Lower bounds from spin-reflection positivity for a 12-site piece of the triangular lattice in the attractive Hubbard model

The sites, with one orbital each, lie on a triangular grid:

 1   2   3   4   5
   6   7   8   9
    10  11  12

The 23 nearest-neighbour bonds are 1–2–3–4–5, 6–7–8–9, 10–11–12, 1–6, 2–6, 2–7, 3–7, 3–8, 4–8, 4–9, 5–9, 6–10, 7–10, 7–11, 8–11, 8–12 and 9–12. The Hamiltonian is H = −t Σ hᵢⱼ + U Σ nᵢ↑nᵢ↓, where hᵢⱼ = Σσ (c†ᵢσ cⱼσ + h.c.) hops along a bond. Here t = −1 and U = −3, so energies are in units of |t|.

E(N) is the lowest energy of this finite lattice model with N electrons. We certify E(10) and its even neighbours.

Bounds are rounded outwards (lower ones down, upper ones up), unless marked ≈. Differences and percentages come from the printed numbers, and errors marked < are rounded up.

Every multiplet of 10 electrons has a state with five of each spin. Its amplitudes form a 792×792 matrix W, indexed by the up and down occupations a and b. H acts as L(W) = TW + WT + D∘W, where T is the one-body operator for five spinless fermions, ∘ multiplies entries and D(a, b) = −3a·b. So D is minus a Gram matrix.

Replacing a Hermitian W by |W| can't raise that term and changes no other, so some lowest state has W₀ ⪰ 0 (Lieb). If W ≻ 0 and L(W) ⪰ eW, then E(10) tr(W₀W) = tr(W₀L(W)) ≥ e tr(W₀W). This matrix form of Barta's bound needs only 792×792 factorizations for 627,264 amplitudes. The one-electron levels are −2.184, −2.121, −1.682, −1.479, −1.179, −0.737, −0.673, 0.516, 0.897, 1.649, 2.756 and 4.236. W = 1 has L(W) = 2T − 15, so the lowest five give e ≈ 2×(−8.645) − 15 = −32.290. The best determinant found gives −24.47800 and a converged Lanczos vector −25.70765. Errors below are measured from the latter, as shares of the correlation energy between the two, 1.22965.

The matrix exp(−βT) is a number-projected BCS state, and multiplying its entries by exp(−gD), a Gutzwiller factor, keeps it positive. With tr W² = 1 and δ = 10⁻⁷ added to the diagonal, the largest e and the Rayleigh quotient bracket E(10) (a dash is below −100):

β | g = 0 | g = 0.05 | g = 0.1 | g = 0.2 | g = 0.3
0.3 | [−27.7, −23.5] | [−28.1, −23.0] | [−28.5, −22.3] | [−29.2, −21.0] | [−29.8, −19.7]
0.5 | [−54, −24.72] | [−26.9, −24.5] | [−27.3, −24.2] | [−28.1, −23.0] | [−28.8, −21.6]
0.7 | [–, −24.93] | [−34.6, −25.10] | [−26.61, −24.99] | [−27.4, −24.1] | [−28.2, −22.7]
1.5 | [–, −24.5] | [−63, −25.12] | [−34.7, −25.42] | [−28.4, −25.24] | [−27.6, −24.2]
3 | [–, −24.1] | [−76, −24.82] | [−55, −25.23] | [−44, −25.32] | [−39, −24.5]
10 | [–, −23.9] | [–, −24.6] | [–, −25.04] | [–, −25.19] | [−73, −24.5]

The best lower bound here, at β = 0.7 and g = 0.1, errs by 73%, and the best upper bound, at β = 1.5 and g = 0.1, by 23%. The latter state's own lower bound is worse than that of W = 1. Lanczos vectors grown from W = 1 needn't be positive, so δ is tuned for their lower bounds.

steps | least eigenvalue of W | δ | E(10) ≥ | error | E(10) ≤ | error
4 | −0.03 | 0.1 | −29.04 | 271% | −24.018 | 137%
8 | −0.005 | 0.03 | −26.72 | 82% | −25.391 | 26%
12 | −0.003 | 0.03 | −28.04 | 190% | −25.626 | 6.6%
16 | −0.001 | 0.01 | −27.21 | 122% | −25.6980 | 0.78%
24 | −10⁻⁴ | 3×10⁻⁴ | −25.88 | 14% | −25.70750 | 0.012%
32 | 10⁻⁵ | 10⁻⁴ | −25.735 | 2.2% | −25.70765 | <0.0009%

After 105 Lanczos steps, W's eigenvalues begin 0.791, 0.258, 0.225, 0.208 and 0.170. With δ = 10⁻⁷ it proves −25.70768 ≤ E(10) ≤ −25.70765, in 4.6 s. Other sectors go the same way.

N | size of W | free electrons | E(N) ≥ | E(N) ≤ | E(N) − E(N − 2)
4 | 66 | −8.610 | −11.1099 | −11.1098 | –
6 | 220 | −11.974 | −16.1853 | −16.1851 | [−5.0755, −5.0752]
8 | 495 | −14.932 | −21.0374 | −21.0373 | [−4.8523, −4.8520]
10 | 792 | −17.290 | −25.7077 | −25.7076 | [−4.6704, −4.6702]
12 | 924 | −18.764 | −29.8587 | −29.8586 | [−4.1511, −4.1509]
14 | 792 | −20.110 | −33.8299 | −33.8298 | [−3.9713, −3.9711]

So at N = 10 the next pair costs 0.5191 to 0.5195 more than the last, against 0.884 for free electrons.